Weighted clusters for the spin-1/2 XY model on a four-coordinated tetragonal net, J = (1, 0.6), Δ = 0

Spins 1/2 sit on an infinite four-coordinated tetragonal net. Its 3D cell has eight sites (A1 to A8), and A2(0,0,1) is A2 shifted by (0,0,1) cells. Each cell's 16 bonds form two symmetry classes:
class 1, J₁ = 1: A1–A2, A1–A2(0,0,1), A3–A4, A3–A4(0,0,−1), A5–A6, A5–A6(0,0,1), A7–A8, A7–A8(0,0,−1) (making chains)
class 2, J₂ = 0.6: A1–A4(0,1,−1), A1–A5, A2–A3, A2–A6(1,0,−1), A3–A7(1,0,1), A4–A8, A5–A8(0,1,1), A6–A7 (making chains)
H = Σ J (SˣᵢSˣⱼ + SʸᵢSʸⱼ + Δ SᶻᵢSᶻⱼ) counts each bond once, with Δ = 0 and ħ = 1. Bound the ground-state energy per site, e.

Bounds are rounded outwards (lower ones down, upper ones up). Unless stated otherwise, gaps and percentages come from the printed numbers.

Let t₁, t₂ be the means of ⟨SˣSˣ + SʸSʸ⟩ over each class and z₁, z₂ those of ⟨SᶻSᶻ⟩ over each class. Then e = t₁ + 0.6 t₂. One bond splits by its total Sᶻ, with levels −0.5, 0.5, 0 in class 1; −0.3, 0.3, 0 in class 2. Term by term, e ≥ −0.5 − 0.3 = −0.8000.

Any state bounds e from above. These repeat a unit along the given cell vectors, perhaps with commuting or disjoint gates on top, so that interval arithmetic can evaluate them on the infinite lattice.
optimized unit | repeated by | e ≤
eight unentangled spins | (1,0,0) (0,1,0) (0,0,1) | −0.4 + 10⁻⁶
eight spins with 16 commuting gates exp(−iθSᶻSᶻ), one a bond, in local axes | (1,0,0) (0,1,0) (0,0,1) | −0.4350
two 12-site clusters | (1,0,0) (0,1,1) (0,0,3) | −0.4263
one 16-site cluster joined by four 4-site gates | (1,0,0) (0,1,0) (0,0,2) | −0.4372

For Anderson's cluster bound, spread one cell's total couplings, 8 for t₁, 4.8 for t₂, 0 for z₁ and 0 for z₂, over the matching terms in a cluster, to make an operator W. Averaged over its symmetry copies, ⟨W⟩ = 8e in the ground state, so e ≥ λ/8 for its lowest eigenvalue λ. The weights can be tuned, and other terms added with weights that cancel over equivalent places, since neither changes that average. These are six of 50 clusters tried with tuned weights, each the best trade-off of bound and simplicity in its size range, except V, picked as a weaker contrast:
I, A1 with its four neighbours: A1, A2, A2(0,0,1), A5, A4(0,1,−1)
II, a class-1 bond with its six neighbours: A1, A2, A1(0,0,−1), A2(0,0,1), A3, A4(0,1,−1), A5, A6(1,0,−1)
III, a class-1 bond with its six neighbours and two further sites: A1, A2, A1(0,0,−1), A2(0,0,1), A3, A4(0,1,−1), A5, A6(1,0,−1), A1(0,0,1), A2(0,0,−1)
IV, a class-1 bond with its six neighbours and four further sites: A1, A2, A1(0,0,−1), A2(0,0,1), A3, A4(0,1,−1), A5, A6(1,0,−1), A5(0,0,−1), A6(1,0,0), A1(0,0,1), A2(0,0,−1)
V, an octagon with four of its 16 neighbours: A1, A2, A3, A4(0,0,−1), A3(0,0,−1), A7(1,0,0), A6(1,0,0), A2(0,0,1), A6(1,0,−1), A7(1,0,1), A8(1,0,0), A5(1,0,−1)
VI, a class-1 bond with its six neighbours and six further sites: A1, A2, A1(0,0,−1), A2(0,0,1), A3, A4(0,1,−1), A5, A6(1,0,−1), A5(0,0,−1), A6(1,0,0), A6, A5(1,0,−1), A1(0,0,1), A2(0,0,−1)

The table has certified lower bounds on e, with the number of free weights in brackets. The gap is from a row's best bound to the best trial state's energy, relative to that energy's magnitude, 0.4372.
cluster | sites | bonds by class | equal weights | tuned weights | added pair terms | added four-site terms | gap | seconds
I | 5 | 2+2 | −0.4950 | none free | none free | none free | 13% | <0.1
II | 8 | 3+4 | −0.4874 | −0.4750 (4) | −0.4743 (8) | −0.4742 (30) | 8.5% | 0.8
III | 10 | 5+4 | −0.5024 | −0.4705 (6) | −0.4681 (18) | not run | 7.1% | 1
IV | 12 | 5+6 | −0.4819 | −0.4662 (8) | −0.4612 (34) | not run | 5.5% | 4
V | 12 | 8+6 | −0.4968 | −0.4924 (4) | −0.4904 (12) | not run | 12% | 2
VI | 14 | 9+6 | −0.4868 | −0.4627 (12) | −0.4569 (44) | not run | 4.5% | 36
On VI, tuned weights close 49% of the gap from −0.4868 and added pair terms 12%. The 10 sites of III beat the 12 of V by 0.0223.

Number the sites of VI from 1 to 14. Each row's terms share its weight evenly.
for | terms | equal weight | mean in a ground state of that W | tuned weight
t₁ | 1–2 | 8/9 | −0.249 | 3.44
t₁ | 1–4, 2–3 | 16/9 | −0.242 | 4.2
t₁ | 3–14, 4–13 | 16/9 | −0.372 | 0.23
t₁ | 7–11, 8–12 | 16/9 | −0.332 | 0.32
t₁ | 9–11, 10–12 | 16/9 | −0.339 | −0.19
t₂ | 1–6, 2–5 | 1.6 | −0.332 | 1.1
t₂ | 1–7, 2–8 | 1.6 | −0.268 | 2.62
t₂ | 3–9, 4–10 | 1.6 | −0.267 | 1.08
z₁ | 1–2 | 0 | −0.037 | −0.87
z₁ | 1–4, 2–3 | 0 | −0.039 | −0.74
z₁ | 3–14, 4–13 | 0 | −0.126 | 1.03
z₁ | 7–11, 8–12 | 0 | −0.105 | 0.16
z₁ | 9–11, 10–12 | 0 | −0.110 | 0.42
z₂ | 1–6, 2–5 | 0 | −0.088 | 0.94
z₂ | 1–7, 2–8 | 0 | −0.052 | −0.59
z₂ | 3–9, 4–10 | 0 | −0.057 | −0.35
Equal weights let t₁ be −0.372 on 3–14 but −0.242 on the equivalent 1–4. Tuning gives these two terms the weights 0.12 and 2.1, and both means become −0.300 in a mixture of the tuned W's lowest states. For total Sᶻ = 0, 1, 2, 3, 4, W's lowest levels are −3.7015, −3.6904, −3.6325, −3.5035, −3.2716, and no other sector goes below the least of them. With these rounded weights, interval Cholesky factorization proves W ≥ −3.7015, so e ≥ −0.4627.

That optimum still tells apart operators that the lattice makes equivalent. Added terms equalize the sets (a), (b) and (c) in turn, each the best of up to four tried, using eight of the 32 further free weights.
set | added terms | mean just before its turn | weight
(a) | SˣSˣ + SʸSʸ on 1–5, 2–6 | 0.239 | 0.22
(a) | SˣSˣ + SʸSʸ on 1–10, 2–9 | 0.230 | −0.13
(a) | SˣSˣ + SʸSʸ on 1–11, 2–12 | 0.217 | −0.77
(a) | SˣSˣ + SʸSʸ on 3–8, 4–7 | 0.256 | 0.68
(b) | SˣSˣ + SʸSʸ on 1–8, 2–7 | 0.244 | −0.51
(b) | SˣSˣ + SʸSʸ on 3–5, 4–6 | 0.253 | 0.49
(b) | SˣSˣ + SʸSʸ on 3–11, 4–12 | 0.231 | −0.2
(b) | SˣSˣ + SʸSʸ on 9–14, 10–13 | 0.266 | 0.22
(c) | SˣSˣ + SʸSʸ on 3–10, 4–9 | 0.238 | −0.09
(c) | SˣSˣ + SʸSʸ on 5–13, 6–14 | 0.261 | 0.09
(c) | SˣSˣ + SʸSʸ on 11–13, 12–14 | 0.242 | 0
The 16 earlier weights are now 2.83, 5.27, 0.47, −0.4, −0.17, 1.66, 2.05, 1.09, 0.18, −1.92, 0.6, 0.79, 0.35, 0.49, 0.08, −0.57. With this rounding, W ≥ −3.6771, so e ≥ −0.4597, a gain of 0.003. With unrounded weights, the three steps bring 75%, 20% and 5% of the gain. The table's −0.4569 comes from a separate certificate, with all 44 free weights tuned to seven decimals.

The best lower bound is the table's entry for VI with added pair terms, whose certificate isn't printed. So −0.4569 ≤ e ≤ −0.4372, which is 0.0372 to 0.0569 below the unentangled state's −0.4. Quantum Monte Carlo on 1280 sites at temperature 1/40 gives an uncertified −0.4394 ± 0.0001, 89% of the way from the lower bound to the upper.
uncertified mean | optimum of cluster VI | best trial state | difference × coefficient in e
t₁ | −0.2965 | −0.2873 | 0.0092
t₂ | −0.2672 | −0.2499 | 0.0104
z₁ | −0.0609 | −0.0538 | 0.0000
z₂ | −0.0353 | −0.0266 | 0.0000
The last column adds up to 0.0196, which differs from cluster VI's gap of 0.0197 owing to rounding.

Retuning cluster IV, without added terms, at other values of Δ gives these bounds, beside its uncertified means:
Δ | e ≥ | t₁ | t₂ | z₁ | z₂
−0.6 | −0.4199 | −0.29 | −0.28 | −0.04 | −0.03
−0.4 | −0.4333 | −0.30 | −0.28 | −0.05 | −0.03
−0.2 | −0.4488 | −0.30 | −0.28 | −0.06 | −0.04
0.2 | −0.4857 | −0.30 | −0.27 | −0.08 | −0.04
0.4 | −0.5075 | −0.30 | −0.27 | −0.09 | −0.05
0.8 | −0.5605 | −0.29 | −0.24 | −0.11 | −0.07
Used as a trial state at another Δ, the original ground state has energy e + (z₁ + 0.6 z₂)(Δ), which can't be below that row's bound. Since e ≤ −0.4372, Δ = 0.8 gives z₁ + 0.6 z₂ ≥ (−0.5605 + 0.4372)/0.8 ≥ −0.155 and Δ = −0.6 gives z₁ + 0.6 z₂ ≤ (−0.4199 + 0.4372)/(−0.6) ≤ −0.028.